A sum of squares for two coupled anharmonic coordinates

(a) A particle in two dimensions has H = −∇² + V with V = x⁴/4 + x²y²/2 + x²/2 + 9y² (ħ²/2m = 1). E₀ is its lowest energy. Enclose E₀ between a sum of squares and a Gaussian.
(b) As in (a), with V = x⁴/4 + 2x²y² + x²/2 + 9y².

Bounds are rounded outwards (lower ones down, upper ones up). Gaps and percentages come from the rounded numbers as printed.

(a) For any real vector field W, H = ΣAᵢ†Aᵢ + U with Aᵢ = ∂ᵢ + Wᵢ and U = V + div W − |W|². So E₀ ≥ min U.

W = (x, y) has div W = 2 and |W|² = x² + y², so
  U = x⁴/4 + x²y²/2 − x²/2 + 8y² + 2
    = (1/4)(x² − 1)² + x²y²/2 + 8y² + 7/4
and E₀ ≥ 7/4 = 1.75.

W = (5x/6, 3y) has div W = 23/6 and |W|² = 25x²/36 + 9y², so
  U = x⁴/4 + x²y²/2 − 7x²/36 + 23/6
    = (1/4)(x² − 7/18)² + x²y²/2 + 4919/1296
and E₀ ≥ 4919/1296 > 3.795.

Upper bound. Let ψ² be Gaussian with variances (α, β) and mean 0, so that its kinetic energy is 1/(4α) + 1/(4β). Here ⟨V⟩ = 3α²/4 + αβ/2 + α/2 + 9β. With α = 1/2 and β = 1/6, E₀ ≤ (1/2 + 3/2) + (3/16 + 1/24 + 1/4 + 3/2) = 191/48 < 3.980.

So 3.795 ≤ E₀ ≤ 3.980, a gap of 4.7% of the zero-point energy. Numerically (uncertified) E₀ ≈ 3.9641. On the same scale the lower bounds 1.750 and 3.795 miss it by 56% and 4.3%, and the upper by 0.40%.

(b) W = (x, y) has div W = 2 and |W|² = x² + y², so
  U = x⁴/4 + 2x²y² − x²/2 + 8y² + 2
    = (1/4)(x² − 1)² + 2x²y² + 8y² + 7/4
and E₀ ≥ 7/4 = 1.75.

W = (4x/5, 3y) has div W = 19/5 and |W|² = 16x²/25 + 9y², so
  U = x⁴/4 + 2x²y² − 7x²/50 + 19/5
    = (1/4)(x² − 7/25)² + 2x²y² + 9451/2500
and E₀ ≥ 9451/2500 > 3.780.

Upper bound. Here ⟨V⟩ = 3α²/4 + 2αβ + α/2 + 9β. With α = 2/5 and β = 3/20, E₀ ≤ (5/8 + 5/3) + (3/25 + 3/25 + 1/5 + 27/20) = 2449/600 < 4.082.

So 3.780 ≤ E₀ ≤ 4.082, a gap of 7.4% of the zero-point energy. Numerically (uncertified) E₀ ≈ 4.0671. On the same scale the lower bounds 1.750 and 3.780 miss it by 57% and 7.1%, and the upper by 0.37%.